Sums of squares for the XY Kondo necklace

Each cell n ∈ ℤ has two spins ½, with Pauli matrices (Xₙ, Yₙ, Zₙ) and (X′ₙ, Y′ₙ, Z′ₙ), and

H = Σₙ [XₙXₙ₊₁ + YₙYₙ₊₁ + XₙX′ₙ + YₙY′ₙ + ZₙZ′ₙ].

Bound the ground-state energy per cell, e, by writing H as a constant plus squares.

Bounds are rounded outwards (lower ones down, upper ones up). Gaps come from the printed numbers.

Term by term, e ≥ −5. Anticommuting terms do better: (X₁X₂ + Y₂Y₃ + Z₂Z′₂)² = 3, which leaves X₁X′₁ and Y₁Y′₁, so e ≥ −√3 − 1 − 1 ≥ −3.733.

A square A†A has a nonnegative mean, and a Pauli string's lies in [−1, 1]. Write ≃ for equality once summed over translates.
A = 4 + 3Y₁Y′₁ + 2X₁X₂ has A†A = 29 + 24Y₁Y′₁ + 16X₁X₂.
B = 2 + X₁X′₁ + Z₁Z′₁ + Y₁Y₂ has B†B = 7 + 4X₁X′₁ − 2Y₁Y′₁ + 4Z₁Z′₁ + 4Y₁Y₂.
The summand of H is then ≃ 0.0625 A†A + 0.25 B†B − 3.5625, so e ≥ −3.5625.

A better choice:
C = 1 + X₁X′₁ + Y₁Y′₁ − Z₁Z′₁ has C†C = 4 + 4X₁X′₁ + 4Y₁Y′₁ − 4Z₁Z′₁.
D = 5 + 4Z₂Z′₂ + 2Y₁Y₂ + 2X₂X₃ has D†D = 49 + 40Z₂Z′₂ + 20Y₁Y₂ + 20X₂X₃ ≃ 49 + 40Z₁Z′₁ + 20X₁X₂ + 20Y₁Y₂.
The summand of H is then ≃ 0.25 C†C + 0.05 D†D − 3.45, so e ≥ −3.45.

Matrix-product states of bond dimension χ give e ≤ −3.134 (χ = 2) and −3.248 (χ = 4 to 32). From its unrounded means, the best has ⟨C†C⟩ = 0.024 and ⟨D†D⟩ = 3.9. With their weights these contribute 0.006 + 0.195 = 0.201, which up to rounding is its excess over −3.45. The best product state found has −2.000, which puts the correlation energy at about 1.248. Gaps to −3.248 below are fractions of that.

A semidefinite program finds the best squares built from all strings, of limited length, in a window of sites (ordered 1, 1′, 2, …), with leftover terms of H bounded by their size:

most factors | most sites spanned | window | strings | e ≥ | gap | time
1 | 1 | 4 | 13 | −5 | 140% | 0.02 s
1 | 1 | 12 | 37 | −5 | 140% | 0.02 s
2 | 2 | 4 | 40 | −3.494 | 20% | 0.02 s
2 | 2 | 10 | 112 | −3.286 | 3.0% | 0.09 s
2 | 3 | 6 | 100 | −3.308 | 4.8% | 0.05 s
3 | 3 | 4 | 112 | −3.494 | 20% | 0.04 s
3 | 3 | 6 | 208 | −3.300 | 4.2% | 0.3 s
2 | 3 | 10 | 184 | −3.266 | 1.4% | 0.5 s
3 | 3 | 8 | 304 | −3.265 | 1.4% | 2 s
3 | 4 | 6 | 397 | −3.300 | 4.2% | 0.6 s
4 | 4 | 6 | 640 | −3.300 | 4.2% | 2 s

So −3.265 ≤ e ≤ −3.248. The lower bound comes from the row (3, 3, 8), by a separate certificate that is not printed. The row (2, 2, 10) falls from −3.286 to −3.369 when the squares may not use Xₙ anywhere, −3.369 without Yₙ, −3.352 without ZₙY′ₙ, −3.352 without ZₙX′ₙ, −3.292 without YₙZ′ₙ, −3.292 without XₙZ′ₙ, −3.288 without X′ₙ and −3.288 without Y′ₙ. Other strings, which it uses no more than these, were not tested.

uncertified mean | best row's optimum | trial state
XₙXₙ₊₁ | −0.275 | −0.247
YₙYₙ₊₁ | −0.275 | −0.247
XₙX′ₙ | −0.927 | −0.937
YₙY′ₙ | −0.927 | −0.937
ZₙZ′ₙ | −0.861 | −0.881